⁶⁷Ni in the p3/2–f5/2–p1/2–g9/2 shell model with pairing and quadrupole forces, spin 5/2

⁶⁷Ni is modelled as eleven neutrons outside an inert ⁵⁶Ni core, in the finite basis of the orbits 1p3/2, 0f5/2, 1p1/2 and 0g9/2 at ε = 0, 0.8, 1.1 and 3.5 MeV. They interact only through pairing of time-reversed states, with G = 0.2 MeV (so that a J = 0 pair in one orbit gains (j + ½)G), and the force −0.05 MeV·(r₁r₂/b²)² P₂(cos θ₁₂) between distinct nucleons, for oscillator orbitals of length b. Bound E, the lowest of the 4,317 levels with spin I = 5/2 and either parity.

After allowing for any numerical error, bounds are rounded outwards (lower ones down, upper ones up). Gaps come from the printed numbers, and each set of other percentages is rounded to sum to 100%, counting any unlisted rest.

Some diagonal elements of the interaction V, in MeV:
f5/2–f5/2, J = 0, 2, 4: −0.83, −0.02, 0.12
f5/2–p1/2, J = 2, 3: −0.03, 0.14
f5/2–g9/2, J = 2…7: −0.24, −0.08, 0.06, 0.15, 0.11, −0.13
p1/2–p1/2, J = 0: −0.20
p1/2–g9/2, J = 4, 5: 0, 0
g9/2–g9/2, J = 0, 2, 4, 6, 8: −1.37, −0.24, −0.01, 0.18, 0.07
Between J = 0 pairs in p3/2, f5/2, p1/2, g9/2, V ≈ [−0.60, −0.54, −0.57, −0.63; −0.54, −0.83, −0.59, −0.77; −0.57, −0.59, −0.20, −0.45; −0.63, −0.77, −0.45, −1.37].

Average over all determinants of (p3/2)⁴ (f5/2)⁶ (p1/2)¹. Pair counts times means of the unrounded V are 6·0.001 for p3/2–p3/2, 24·0.010 for p3/2–f5/2, 4·0.101 for p3/2–p1/2, 15·0.006 for f5/2–f5/2 and 6·0.070 for f5/2–p1/2. With Σε = 5.9, this centroid, taken without regard to spin, is 7.06.

H is the sum over 55 pairs of V + (ε₁ + ε₂)/10, whose lowest eigenvalues are at least −2.317 (J = 0⁺), −0.244 (J = 2⁺), −0.119 (J = 0⁺), −0.071 (J = 1⁺) and 0.005 (J = 2⁺). So E ≥ 55·(−2.317) ≥ −127.44. By Sasaki's bound one pair state holds at most (11 − 1)/2 = 5 pairs, so filling the multiplets gives E ≥ 5·(−2.317) + 25·(−0.244) + 5·(−0.119) + 15·(−0.071) + 5·0.005 ≥ −19.32.

Minimizing ⟨H⟩ over two-body density matrices that obey necessary conditions gives a lower bound. Coupled to good angular momentum, the matrix has 65 entries, with ⟨I²⟩ = 35/4 (which fixes the spin only on average). D, Q and G require ⟨O†O⟩ ≥ 0 for O = aa, a†a† and a†a, and T1 and T2 require ⟨O†O + OO†⟩ ≥ 0 for a†a†a† and a†a†a, in blocks labelled by the rank and parity of O. Where a row's optimum clearly violates a block not yet imposed, one is named.
conditions | blocks, largest size | E ≥ | gap | violated eigenvalue | time
D | 13, 6 | −74.85 | 3112% | G(1⁺): −9.7 | 30 ms
DQ | 26, 6 | −63.56 | 2684% | G(1⁺): −4.5 | 40 ms
DG | 29, 9 | 5.60 | 65% | Q(0⁺): −0.15 | 60 ms
DQG | 42, 9 | 5.91 | 53% | T2(3/2⁻): −0.052 | 80 ms
+T1 | 63, 16 | 5.98 | 50% | T2(3/2⁻): −0.018 | 0.2 s
+T2 | 88, 50 | 6.13 | 45% | – | 1 s
From above, diagonalization in the better parity sector (23,436 states, 2 s) gives 7.31. So 6.13 ≤ E ≤ 7.31 MeV, with the lower bound from the +T2 row, whose own certificate isn't printed. Gaps to that upper bound are shares of 2.64 MeV, the depth of V's lowest eigenvalue.

In the trial state, the DQG certificate's squares make up its gap of 1.40 MeV (G 86%, D 9%, Q 5%). Of its 16 G blocks, these matter most. Listed, from unrounded values, are the lowest eigenvalue at the DQ optimum, the MeV lost if the block is dropped, its squares' value in the trial state, and the main transitions in its leading square.
block | eigenvalue | loss | value | transitions
(1⁺) | −4.50 | 0.48 | 0.42 | 35% p3/2→p3/2, 34% f5/2→p3/2, 15% p3/2→f5/2
(3⁺) | −4.50 | 0.33 | 0.31 | 99% g9/2→g9/2
(3⁻) | −2.13 | 0.13 | 0.05 | 83% g9/2→p3/2, 16% g9/2→f5/2
(4⁻) | −2.13 | 0.10 | 0.05 | 67% g9/2→p3/2, 21% g9/2→p1/2, 10% g9/2→f5/2
(2⁻) | −2.49 | 0.10 | 0.04 | 98% g9/2→f5/2
(5⁻) | −2.13 | 0.052 | 0.03 | 58% g9/2→p1/2, 21% g9/2→f5/2, 18% g9/2→p3/2
(2⁺) | −4.50 | 0.027 | 0.31 | 38% p1/2→p3/2, 27% p1/2→f5/2, 13% f5/2→p3/2

The orbits' occupations (uncertified), and the number of pairs in the fullest J = 0 state:
optimum | p3/2 | f5/2 | p1/2 | g9/2 | pairs
DQ | 2.00 | 3.00 | 1.00 | 5.00 | 33.63
DQG | 3.69 | 5.11 | 1.20 | 1.01 | 1.82
+T1 | 3.72 | 5.11 | 1.15 | 1.01 | 1.87
+T2 | 3.75 | 5.23 | 1.23 | 0.79 | 1.71
diagonalization | 3.91 | 4.85 | 1.79 | 0.46 | 1.20

With ⟨H⟩ ≤ 7.31 added, the last rung proves that the lowest state has, on average, 2.67 to 4.00 nucleons in p3/2, 3.66 to 6.00 in f5/2, 0.04 to 2.00 in p1/2 and 0.06 to 2.48 in g9/2.